Temple's inequality for two electrons on two triangles that share a side

The bonds ⟨ij⟩ are 1–2, 1–3, 2–3, 2–4, 3–4. An up and a down electron hop with amplitude −t, and have energy U on the same site and V on bonded sites. Enclose the lowest eigenvalue E₀ for
  (a) t = 1; U = 2; V = 3
  (b) t = 1 on 2–3 and 2 elsewhere; U = 3; V = 1
  (c) t = 1; U = 6; V = −1

Bounds on energies and overlaps are rounded outwards (lower ones down, upper ones up). Percentages come from the rounded numbers as printed.

(a) Let ψ depend on the particles' sites, in the order named. No off-diagonal element is positive, so by Perron–Frobenius some ground state is nonnegative and has every symmetry. Up to the site permutations (1 4) and (2 3), and exchanging the electrons, the amplitudes (with their weights) are ψ₁ on [1,1] (2), ψ₂ on [1,2] (8), ψ₃ on [1,4] (2), ψ₄ on [2,2] (2), ψ₅ on [2,3] (2). The weight w counts the configurations that share an amplitude. H is symmetric for the squared norm Σ wψ², and ⟨H⟩ = Σ wψ(Hψ)/Σ wψ². On the amplitudes, H acts as
  (Hψ)₁ = 2ψ₁ − 4ψ₂
  (Hψ)₂ = −ψ₁ + 2ψ₂ − ψ₃ − ψ₄ − ψ₅
  (Hψ)₃ = −4ψ₂
  (Hψ)₄ = −4ψ₂ + 2ψ₄ − 2ψ₅
  (Hψ)₅ = −4ψ₂ − 2ψ₄ + 3ψ₅

Delete row and column 2. What is left maps (1, 1, 4, 3) to (2, 0, 2, 1), so none of its levels is below the smallest entry-by-entry ratio of the second vector to the first (Barta). By interlacing, the second level of these equations is at least β = 0. Then ⟨(H − E₀)(H − β)⟩ ≥ 0 gives E₀ ≥ ⟨H⟩ − σ²/(β − ⟨H⟩), for a state of variance σ² with ⟨H⟩ < β (Temple), while E₀ ≤ ⟨H⟩.

ψ = (2, 3, 4, 4, 3) has Hψ = (−8, −7, −12, −10, −11), and
  ⟨ψ|ψ⟩ = 8 + 72 + 32 + 32 + 18 = 162
  ⟨ψ|Hψ⟩ = −32 − 168 − 96 − 80 − 66 = −442
  ⟨Hψ|Hψ⟩ = 128 + 392 + 288 + 200 + 242 = 1250
So ⟨H⟩ = −442/162 = −221/81 ≤ −2.7283 and σ² = 1250/162 − (442/162)² ≈ 0.2719. In terms of the three sums, Temple's bound is (β⟨ψ|Hψ⟩ − ⟨Hψ|Hψ⟩)/(β⟨ψ|ψ⟩ − ⟨ψ|Hψ⟩), so E₀ ≥ [−1250]/[442] = −625/221 ≥ −2.8281.

ψ = (6, 7, 10, 9, 8) has Hψ = (−16, −19, −28, −26, −22), and
  ⟨ψ|ψ⟩ = 72 + 392 + 200 + 162 + 128 = 954
  ⟨ψ|Hψ⟩ = −192 − 1064 − 560 − 468 − 352 = −2636
  ⟨Hψ|Hψ⟩ = 512 + 2888 + 1568 + 1352 + 968 = 7288
So ⟨H⟩ = −2636/954 = −1318/477 ≤ −2.7631 and σ² = 7288/954 − (2636/954)² ≈ 0.0047. Then E₀ ≥ [−7288]/[2636] = −1822/659 ≥ −2.7648. This state's squared overlap with the ground state is at least (β − ⟨H⟩)/(β − E₀) (Eckart), and so by the lower bound at least 0.999.

Hence −2.7648 ≤ E₀ ≤ −2.7631, a gap of 0.062% of the trial energy's depth below the best unsymmetrized configuration (at 0). Numerically (uncertified) E₀ ≈ −2.76396, so the upper bound has 51% of the slack.

(b) Now
  (Hψ)₁ = 3ψ₁ − 8ψ₂
  (Hψ)₂ = −2ψ₁ − 2ψ₃ − 2ψ₄ − 2ψ₅
  (Hψ)₃ = −8ψ₂
  (Hψ)₄ = −8ψ₂ + 3ψ₄ − 2ψ₅
  (Hψ)₅ = −8ψ₂ − 2ψ₄ + ψ₅

Delete row and column 2. What is left maps (1, 1, 2, 3) to (3, 0, 0, −1), so β = −1/3.

ψ = (2, 3, 3, 3, 3) has Hψ = (−18, −22, −24, −21, −27), and
  ⟨ψ|ψ⟩ = 8 + 72 + 18 + 18 + 18 = 134
  ⟨ψ|Hψ⟩ = −72 − 528 − 144 − 126 − 162 = −1032
  ⟨Hψ|Hψ⟩ = 648 + 3872 + 1152 + 882 + 1458 = 8012
So ⟨H⟩ = −1032/134 = −516/67 ≤ −7.7014 and σ² = 8012/134 − (1032/134)² ≈ 0.4781. Then E₀ ≥ [−(1/3)·(−1032) − 8012]/[−(1/3)·134 + 1032] ≥ −7.7664.

ψ = (10, 14, 14, 13, 16) has Hψ = (−82, −106, −112, −105, −122), and
  ⟨ψ|ψ⟩ = 200 + 1568 + 392 + 338 + 512 = 3010
  ⟨ψ|Hψ⟩ = −1640 − 11872 − 3136 − 2730 − 3904 = −23282
  ⟨Hψ|Hψ⟩ = 13448 + 89888 + 25088 + 22050 + 29768 = 180242
So ⟨H⟩ = −23282/3010 = −1663/215 ≤ −7.7348 and σ² = 180242/3010 − (23282/3010)² ≈ 0.0526. Then E₀ ≥ [−(1/3)·(−23282) − 180242]/[−(1/3)·3010 + 23282] ≥ −7.7420. This state's squared overlap with the ground state is at least 0.999.

Hence −7.7420 ≤ E₀ ≤ −7.7348, a gap of 0.093% of the trial energy's depth below the best unsymmetrized configuration (at 0). Numerically E₀ ≈ −7.73863, so the upper bound has 53% of the slack.

(c) Now
  (Hψ)₁ = 6ψ₁ − 4ψ₂
  (Hψ)₂ = −ψ₁ − 2ψ₂ − ψ₃ − ψ₄ − ψ₅
  (Hψ)₃ = −4ψ₂
  (Hψ)₄ = −4ψ₂ + 6ψ₄ − 2ψ₅
  (Hψ)₅ = −4ψ₂ − 2ψ₄ − ψ₅

Delete row and column 2. What is left maps (1, 1, 1, 3) to (6, 0, 0, −5), so β = −5/3.

ψ = (1, 3, 2, 2, 4) has Hψ = (−6, −15, −12, −8, −20), and
  ⟨ψ|ψ⟩ = 2 + 72 + 8 + 8 + 32 = 122
  ⟨ψ|Hψ⟩ = −12 − 360 − 48 − 32 − 160 = −612
  ⟨Hψ|Hψ⟩ = 72 + 1800 + 288 + 128 + 800 = 3088
So ⟨H⟩ = −612/122 = −306/61 ≤ −5.0163 and σ² = 3088/122 − (612/122)² ≈ 0.1473. Then E₀ ≥ [−(5/3)·(−612) − 3088]/[−(5/3)·122 + 612] = −3102/613 ≥ −5.0604.

ψ = (4, 10, 8, 6, 13) has Hψ = (−16, −51, −40, −30, −65), and
  ⟨ψ|ψ⟩ = 32 + 800 + 128 + 72 + 338 = 1370
  ⟨ψ|Hψ⟩ = −128 − 4080 − 640 − 360 − 1690 = −6898
  ⟨Hψ|Hψ⟩ = 512 + 20808 + 3200 + 1800 + 8450 = 34770
So ⟨H⟩ = −6898/1370 = −3449/685 ≤ −5.0350 and σ² = 34770/1370 − (6898/1370)² ≈ 0.0280. Then E₀ ≥ [−(5/3)·(−6898) − 34770]/[−(5/3)·1370 + 6898] ≥ −5.0434. This state's squared overlap with the ground state is at least 0.997.

Hence −5.0434 ≤ E₀ ≤ −5.0350, a gap of 0.21% of the trial energy's depth below the best unsymmetrized configuration (at −1). Numerically E₀ ≈ −5.03746, so the lower bound has 71% of the slack.